Intermediate Hamiltonians for a charge screened by an exponential cloud

In the continuum in three dimensions, H = −½∇² + V(r) in atomic units, with V(r) = −(1/r + 0.5)e^(−r). Bound the lowest level E with ℓ = 0, by splitting off a solvable Coulomb Hamiltonian H₀ and projecting the rest on N functions. Errors, in brackets, are relative to the binding energy.

Bounds are rounded outwards (lower ones down, upper ones up), and the Sturmians' κ and Z in the safe direction. Errors come from the printed numbers.

Write H = H₀ + W with W > 0. By Cauchy–Schwarz, W ≥ Σ|i⟩(B⁻¹)ᵢⱼ⟨j| for any N functions, where Bᵢⱼ = ⟨i|1/W|j⟩. Bazley takes H₀'s lowest eigenstates, so the levels are bounded below by those of an N×N matrix, but capped at the first level of H₀ that is left out. Ritz's upper bound uses ⟨i|W|j⟩ in place of B⁻¹. Integrals and eigenvalues are enclosed in interval arithmetic, and errors are measured from the middle of a validated node count's interval. The tables give that matrix's lowest eigenvalue, the cap, and the resulting bounds.

For ℓ = 0, −0.1035877 < E < −0.1035876. The base potential −1/r leaves W = 1/r + (−1/r − 0.5)e^(−r). H₀'s levels begin −0.5, −1/8 and −1/18, and its first two reduced radial functions are r e^(−r) and (1 − r/2)r e^(−r/2). In the first, ⟨1/W⟩ ≈ 2.532366, whose inverse 0.394888 replaces ⟨W⟩ = 11/27 ≈ 0.407407. For N = 2, with normalized functions, B ≈ [[2.532366, −0.3737478], [−0.3737478, 6.168096]] and B⁻¹ ≈ [[0.398451, 0.0241436], [0.0241436, 0.163588]].
N | matrix's lowest | cap | lower | Ritz
1 | −0.10511 | −1/8 | −0.125 (21%) | −0.092 (11%)
2 | −0.10559 | −1/18 | −0.1056 (1.9%) | −0.1012 (2.3%)
3 | −0.10551 | −1/32 | −0.1056 (1.9%) | −0.1017 (1.8%)
4 | −0.10547 | −0.02 | −0.1055 (1.8%) | −0.1019 (1.6%)
6 | −0.10543 | −1/98 | −0.1055 (1.8%) | −0.1020 (1.5%)
The cap sets the lower bound on E at N = 1.

Bound Coulomb states are not complete, but the Sturmians Sₙ, which are r e^(−κr) times Laguerre polynomials orthonormal in the weight 1/r, are. With a base −Z/r, they make H₀ + ½κ² diagonal, with entries κ(n + 1) − Z for n = 0, 1, …. Projecting W on Sₙ/r then proves E ≥ −½κ² if that diagonal plus B⁻¹ is positive, and no omitted entry is negative. Any Z ≥ 1 keeps W positive, and Z is taken about as large as the omitted entries allow. The Ritz column uses its own κ, at which −½κ² is its result. For N = 1, κ = 0.544 and Z = 1.06 give the entries −0.516 and 0.028, and B⁻¹ ≈ 0.516079 lifts the first to 0.000079. For N = 2, κ = 0.471 and Z = 1.41 give the entries −0.939, −0.468 and 0.003. Then B ≈ [[1.0195356, 0.23106226], [0.23106226, 0.95932066]], and the sum [[0.0984715, −0.249886], [−0.249886, 0.634592]] has determinant 0.000046.
N | κ | Z | lower | Sturmian Ritz | time
1 | 0.544 | 1.06 | −0.148 (43%) | none found | 0.1 s
2 | 0.471 | 1.41 | −0.1110 (7.2%) | −0.054 (48%) | 0.2 s
3 | 0.4586 | 1.83 | −0.1052 (1.6%) | −0.091 (12%) | 0.3 s
4 | 0.4563 | 2.2 | −0.10411 (0.50%) | −0.1001 (3.4%) | 0.5 s
6 | 0.45523 | 3.1 | −0.103618 (0.029%) | −0.10328 (0.30%) | 0.8 s
From below, three Sturmians beat the best result with six bound states.